Shooting with a truncated series for a quadratic-plus-quartic potential in three dimensions

(a) A particle in three dimensions has H = −∇² + V with V = r⁴/10 + 2r² (ħ²/2m = 1). E₀ is its lowest energy with angular momentum ℓ = 3. Enclose E₀ with a few terms of a Taylor series.
(b) As in (a), with V = r⁴/10 + 9r².

(a) Writing ψ = r³Yf(r), with Y a spherical harmonic, makes f a radial function in 9 dimensions, with ∇²f = f″ + 8f′/r and weight r⁸.

Solve (H − E)Pφ = 0 by a series P = Σcₙrⁿ with c₀ = 1, and cut it off, leaving (H − E)Pφ = Rφ. If P > 0 and R ≥ 0, Barta's inequality gives E₀ ≥ E. If R ≤ 0 up to a first zero of P, then Pφ cut off there is a trial state, and E₀ ≤ E.

With E = 137/10 and φ = e^(−r²), n(n + 7)cₙ = (4n − 37/10)cₙ₋₂ − 2cₙ₋₄ + (1/10)cₙ₋₆. So c₂ = (43/10)/18 = 43/180 and c₄ = (1763/600 − 2)/44 = 563/26400. Stopping there,
  P = 563r⁴/26400 + 43r²/180 + 1 > 0
  R = 563r⁸/264000 − 743r⁶/39600 + 43667r⁴/792000 = (563/264000)r⁴(r² − 5)² + 203r⁶/79200 + 721r⁴/396000 ≥ 0
so E₀ ≥ 137/10 = 13.7.

With E = 57/4 and φ = e^(−3r²/4), n(n + 7)cₙ = (3n − 27/4)cₙ₋₂ − (1/4)cₙ₋₄ + (1/10)cₙ₋₆. So c₂ = (−3/4)/18 = −1/24 and c₄ = (−7/32 − 1/4)/44 = −15/1408. Stopping there,
  P(4) = 1 − 2/3 − 30/11 < 0
  −R = 3r⁸/2816 + 127r⁶/84480 + 797r⁴/84480 ≥ 0 up to r = 4
so E₀ ≤ 57/4 = 14.25.

So 13.70 ≤ E₀ ≤ 14.25, a gap of 4.0% of the height above the bottom of the well. Numerically (uncertified) E₀ ≈ 13.783. On the same scale the lower bound misses it by 0.60%, and the upper by 3.4%.

(b) With E = 27 and φ = e^(−3r²/2), n(n + 7)cₙ = (6n − 12)cₙ₋₂ + (1/10)cₙ₋₆. So c₂ = 0/18 = 0 and c₄ = 0/44 = 0. Stopping there,
  P = 1 > 0
  R = r⁴/10 ≥ 0
so E₀ ≥ 27.

With E = 273/10 and φ = e^(−3r²/2), n(n + 7)cₙ = (6n − 123/10)cₙ₋₂ + (1/10)cₙ₋₆. So c₂ = (−3/10)/18 = −1/60 and c₄ = (−39/200)/44 = −39/8800. Stopping there,
  P(5) = 1 − 5/12 − 975/352 < 0
  −R = 39r⁸/88000 + r⁶/600 + 443r⁴/88000 ≥ 0 up to r = 5
so E₀ ≤ 273/10 = 27.3.

So 27.00 ≤ E₀ ≤ 27.30, a gap of 1.1% of the height above the bottom of the well. Numerically (uncertified) E₀ ≈ 27.269. On the same scale the lower bound misses it by 0.99%, and the upper by 0.11%.